Temple and Lehmann bounds for the Tietz potential in the p wave

In the continuum in three dimensions, H = −½∇² + V(r) in atomic units, with V(r) = −60/(r(1 + r)²). Bound the lowest level E with ℓ = 1, using N-term polynomials in r times r² e^(−30r) or in r² times r² e^(−150r²) as reduced radial functions. Errors are relative to the binding energy.

Bounds are rounded outwards (lower ones down, upper ones up), and Temple's parameter ρ is rounded down. Errors and the gap come from the printed numbers.

Temple's bound, E ≥ ⟨H⟩ − σ²/(ρ − ⟨H⟩) with σ² = ⟨H²⟩ − ⟨H⟩², follows from (H − E)(H − ρ) ≥ 0. It needs a ρ above ⟨H⟩ and no higher than the rest of this sector's spectrum. Interval arithmetic shows V + 1/r² ≥ 111.877 + 5.2109145/sinh²(2.3r) − 136.85 coth(2.3r). That Eckart potential, a constant plus ½[s(s − 1)α²/sinh²(αr) − bα coth(αr)] with α = 2.3, s = 1.99 and b = 119, adds ½[−b²/(2n + 2s)² − α²(n + s)²] to that constant for n nodes. It therefore has its second level at 111.877 + ½[−(119/5.98)² − 6.877²] ≈ −109.8, so take ρ = −110. For reference, node counting gives −343.342808 < E < −343.342807. The tables give the N-term Ritz upper bound, that state's variance and Temple bound, and Lehmann's lower bound. Brackets give errors from the middle of the node count's interval.

For u = r² e^(−30r), Hu/u = 60/r − 450 − 60/(r(1 + r)²). ⟨1/r⟩ = 15 and ⟨1/(r(1 + r)²)⟩ ≈ 13.22086457, so ⟨H⟩ ≈ −343.25187. The square is 3600/r² − 54000/r + 202500 − 7200/(r²(1 + r)²) + 54000/(r(1 + r)²) + 3600/(r²(1 + r)⁴), so ⟨H²⟩ ≈ 1080000.00 − 810000.00 + 202500.00 − 1963463.59 + 713926.69 + 894886.35 ≈ 117849.45 and σ² ≈ 27.60. Temple subtracts 27.60/233.3 ≈ 0.1183.
With u normalized and ru added, the matrices of 1, H and H² are S ≈ [[1, 0.0833333], [0.0833333, 0.00833333]], H ≈ [[−343.252, −28.7997], [−28.7997, −2.39876]] and G ≈ [[117849, 9882.45], [9882.45, 953.639]]. From the unrounded entries, Ritz's equation is λ² + 330.65582λ − 4351.1000 ≈ 0. Lehmann's bound, the best Temple bound in the span, is the root below ρ of det(G − ρH − λ(H − ρS)), here λ² − 401.05040λ − 255593.64 ≈ 0.
N | Ritz | its σ² | its Temple bound | Lehmann
1 | −343.2518 (0.027%) | 27.6 | −343.371 (0.0082%) | −343.371 (0.0082%)
2 | −343.329 (0.0040%) | 17.3 | −343.404 (0.018%) | −343.354 (0.0033%)
3 | −343.3428022 (1.5×10⁻⁶%) | 0.0192 | −343.342885 (0.000023%) | −343.342827 (5.7×10⁻⁶%)
At N = 3, the Ritz state's innermost 1% of probability carries 76% of σ², and its outermost 1% carries 2%.

For u = r² e^(−150r²), Hu/u = 750 − 45000r² − 60/(r(1 + r)²). ⟨r²⟩ = 1/120 ≈ 0.008333333 and ⟨1/(r(1 + r)²)⟩ ≈ 11.26049, so ⟨H⟩ ≈ −300.629. The square is 562500 − 67500000r² + 2025000000r⁴ − 90000/(r(1 + r)²) + 5400000r/(1 + r)² + 3600/(r²(1 + r)⁴), so ⟨H²⟩ ≈ 562500 − 562500 + 196875 − 1013444 + 391302 + 563023 ≈ 137756 and σ² ≈ 47378. Temple subtracts 47378/190.63 ≈ 248.5.
Adding r²u gives S ≈ [[1, 0.00833333], [0.00833333, 0.0000972222]], H ≈ [[−300.629, −2.4728], [−2.4728, −0.018277]] and G ≈ [[137756, 973.993], [973.993, 9.57174]]. From the unrounded entries, Ritz's equation is λ² + 226.494λ − 22325.2 ≈ 0. Lehmann's is λ² − 51.6603λ − 306098 ≈ 0.
N | Ritz | its σ² | its Temple bound | Lehmann
1 | −300 (13%) | 47400 | −550 (60%) | −550 (60%)
2 | −300 (13%) | 48400 | −555 (62%) | −529 (54%)
3 | −327 (4.8%) | 36800 | −497 (45%) | −434 (26%)
4 | −328 (4.5%) | 37300 | −500 (46%) | −430 (25%)
6 | −335.8 (2.2%) | 31200 | −474 (38%) | −397 (16%)
8 | −338.7 (1.4%) | 26500 | −455 (33%) | −379 (10%)
At N = 8 (1.3 s), the Ritz state's innermost 1% of probability carries 71% of σ², and its outermost 1% carries 2%.

With ρ = −110, the tables give at best −343.342827 ≤ E ≤ −343.3428022, a gap of 7.2×10⁻⁶%.